The best shape of cluster for the Hubbard model with correlated hopping on the dice lattice at n = 1/2

Spin-½ electrons move on an infinite two-dimensional lattice with sites A, B and C in each cell. Each cell's bonds, with the far end's cell offset in brackets, are A–B, B–A(1,0), C–A(1,0), B–A(0,1), C–A(0,1), C–A(1,1). Coordination numbers are 6 for A, and 3 for B and C.

  H = Σ_bonds [−t T_ij + κ(X_ij + X_ji)] + Σ_sites U d_i,

with T_ij = Σ_σ (c†_iσ c_jσ + h.c.), n_i = n_i↑ + n_i↓, d_i = n_i↑ n_i↓ and X_ij = Σ_σ (c†_iσ c_jσ + h.c.) n_i,−σ. Here t = 1, κ = 0.2 and U = 3. There are n = 1/2 electrons per site, or 3/2 per cell, and e is the ground-state energy per site.

Which of these clusters of six sites gives the highest lower bound on e? Sites are named by position, so B10 is site B of cell (1,0).
  (a) A00 B00 A01 B01 A10 A11
  (b) A00 B00 A01 B01 A10 B10
  (c) A01 B01 C01 A10 B10 A11
  (d) A01 B01 C01 B10 A11 B11
  (e) B01 C01 B10 C10 A11 B11
  (f) A00 B00 C00 A01 B01 A10
  (g) B01 C01 C10 A11 B11 A12
  (h) B00 C00 A01 B01 A10 B10
  (i) B00 C00 A01 B01 A10 A11

Bounds are rounded outwards (lower ones down, upper ones up). Gaps come from the printed numbers.

Averaging a ground state over the lattice's symmetries keeps its energy and gives equivalent terms equal means. The equivalent sites are B ~ C. So if a cluster operator h has the same total coefficient, for each type of term, as one cell of H − μ Σ n_i, then 3e − 1.5μ = ⟨h⟩, which is at least the lowest level λ of h over all sectors of particle number and Sᶻ. Each bound has its own best μ, and a cluster's means refer to a mixture of the lowest states of h with the right density. A cell has six bonds, so with the sites numbered as listed, equal weights are:
cluster | bonds | shape | weight of a bond | of a site (A, B)
(a) | 12 23 25 34 46 | tree | 6/5 | 1/4, 1
(b) | 12 23 25 34 56 | tree | 6/5 | 1/3, 2/3
(c) | 12 26 36 45 56 | tree | 6/5 | 1/3, 2/3
(d) | 12 25 35 45 56 | tree | 6/5 | 1/2, 1/2
(e) | 15 25 35 45 56 | star | 6/5 | 1, 2/5
(f) | 12 24 26 34 36 45 | 4-ring, two dangling sites | 1 | 1/3, 2/3
(g) | 14 24 26 34 45 56 | 4-ring, two dangling sites | 1 | 1/2, 1/2
(h) | 13 15 23 25 34 56 | 4-ring, two dangling sites | 1 | 1/2, 1/2
(i) | 13 15 23 25 26 34 46 | two 4-rings | 6/7 | 1/3, 2/3

Upper bounds come from trial states. Uncorrelated sites, filled at random so as to minimize just the on-site terms, have energy 0. A Hartree–Fock state in a doubled cell (local spins up to 0.05, hardly any net spin) gives e ≤ −0.9696. Separate strips holding 5/6 of the bonds, in matrix-product states of bond dimension 120, give e ≤ −0.9432. A gap is the distance from a lower bound to −0.9696, relative to the energy 0.9696 gained over the uncorrelated sites.

Each bound is at its best μ. N lists the particle numbers in one optimal mixture, with uncertified probabilities.
cluster | equal weights | optimized weights | gap | N | seconds
(a) | −1.6004 | −1.5335 | 58% | 2 (0.066), 3 (0.676), 4 (0.258) | 0.8
(b) | −1.6404 | −1.5022 | 55% | 2 (0.04), 3 (0.84), 4 (0.12) | 0.6
(c) | −1.6458 | −1.5295 | 58% | 3 (0.81), 4 (0.19) | 0.6
(d) | −1.6340 | −1.4717 | 52% | 2 (0.194), 3 (0.611), 4 (0.195) | 0.8
(e) | −1.3944 | −1.3944 | 44% | 2 (0.69), 4 (0.31) | 0.3
(f) | −1.4912 | −1.4135 | 46% | 3 (0.90), 4 (0.10) | 0.9
(g) | −1.5006 | −1.4518 | 50% | 2 (0.055), 3 (0.889), 4 (0.056) | 0.5
(h) | −1.5250 | −1.5053 | 55% | 3 | 0.4
(i) | −1.4327 | −1.3647 | 41% | 3 (0.91), 4 (0.09) | 0.6

Cluster (i) is best after optimization, while with equal weights (e) is best. Reweighting helps (d) most, by 0.1623.

The weights of (a), at μ = −1.25, round to
  h = −2.47(T_12 + T_25)/2 − 2.11 T_23 − 1.11 T_34 − 0.31 T_46 + 1.06(X_12 + X_52)/2 + 0.14 X_32 + 0.01 X_34 − 0.01 X_64 + 1.75(X_21 + X_25)/2 + 0.75 X_23 − 0.67 X_43 − 0.63 X_46 − 0.18(d_1 + d_5)/2 + 2.99 d_3 + 0.19 d_6 + 0.59 d_2 + 5.41 d_4 − 0.1(n_1 + n_5)/2 + 1.1 n_3 + 0.25 n_6 + 1.49 n_2 + 1.01 n_4.
With 0, 1, 2, … electrons the lowest levels are about 0.00, −1.90, −2.726, −2.725, −2.726, −2.57, −2.47, −2.00, −1.43, 0.62, 3.84, 8.97, 16.50. The proved minimum gives e ≥ [−2.7261 − 1.25 × 1.5]/3 = −1.5337. A separate certificate, not shown, has less rounded coefficients, and its own minimum over all particle numbers gives −1.5335.

For (i), at μ = −0.6, h is the sum over rows of the coefficient times the average of the operators.
operators | equal share | mean at equal shares (uncertified) | optimized coefficient, rounded
T_ij, total −6:
  T_13, T_34 | 2/7 | 0.69 | −1.83
  T_15, T_46 | 2/7 | 0.99 | −0.88
  T_23 | 1/7 | 0.94 | −1.15
  T_25, T_26 | 2/7 | 0.68 | −2.14
d_i on A, total 3:
  d_3 | 1/3 | 0.04 | 2.29
  d_5, d_6 | 2/3 | 0.03 | 0.71
d_i on B and C, total 6:
  d_1, d_4 | 2/3 | 0.02 | 1.31
  d_2 | 1/3 | 0.02 | 4.69
X_ij with i on A, total 1.2:
  X_31, X_34 | 2/7 | 0.13 | 0.1
  X_32 | 1/7 | 0.21 | 0.52
  X_51, X_64 | 2/7 | 0.18 | 0.11
  X_52, X_62 | 2/7 | 0.14 | 0.47
X_ij with i on B and C, total 1.2:
  X_13, X_43 | 2/7 | 0.10 | 0.52
  X_15, X_46 | 2/7 | 0.13 | 0.19
  X_23 | 1/7 | 0.16 | 0.6
  X_25, X_26 | 2/7 | 0.10 | −0.11
n_i on A, total 0.6:
  n_3 | 1/3 | 0.52 | 0.11
  n_5, n_6 | 2/3 | 0.56 | 0.49
n_i on B and C, total 1.2:
  n_1, n_4 | 2/3 | 0.48 | 0.57
  n_2 | 1/3 | 0.47 | 0.63
The levels are about 0.00, −1.92, −3.179, −3.195, −3.193, −2.88, −2.50, −1.39, −0.21, 1.40, 3.66, 6.96, 12.60. The proved minimum gives e ≥ [−3.1947 − 0.6 × 1.5]/3 = −1.3649. A separate certificate with less rounded coefficients gives −1.3647. Equal weights let ⟨T_15⟩ exceed ⟨T_25⟩ by 0.31, and the optimum brings both to about 0.77.

The gap 0.3951 of (i) splits among the terms of H by the difference of their uncertified means:
term | coefficient per site | mean in the bound | in the best trial state | part of the gap
T_ij | −2 | 0.7738 | 0.6493 | 0.2490
d_i on A | 1 | 0.0367 | 0.1046 | 0.0679
d_i on B and C | 2 | 0.0183 | 0.0431 | 0.0496
X_ij with i on A | 0.4 | 0.1608 | 0.2102 | 0.0198
X_ij with i on B and C | 0.4 | 0.1136 | 0.1351 | 0.0086
These approximate parts add up to 0.3949.

Two shapes can share H, each adding its own λ. Pairing (i) with (e) gives −1.3556, and pairing it with (a), (b), (c), (d), (f), (g) or (h) gains nothing at this precision.

Result: −1.3556 ≤ e ≤ −0.9696, a gap of 40%. The lower bound comes from pairing (i) with (e), by a separate certificate that is not shown.

With U and κ set to zero, the optimized bounds become (a) −1.8350, (b) −1.7916, (c) −1.8484, (d) −1.8127, (e) −1.7889, (f) −1.6887, (g) −1.7740, (h) −1.8127 and (i) −1.6253, so the lead is unchanged.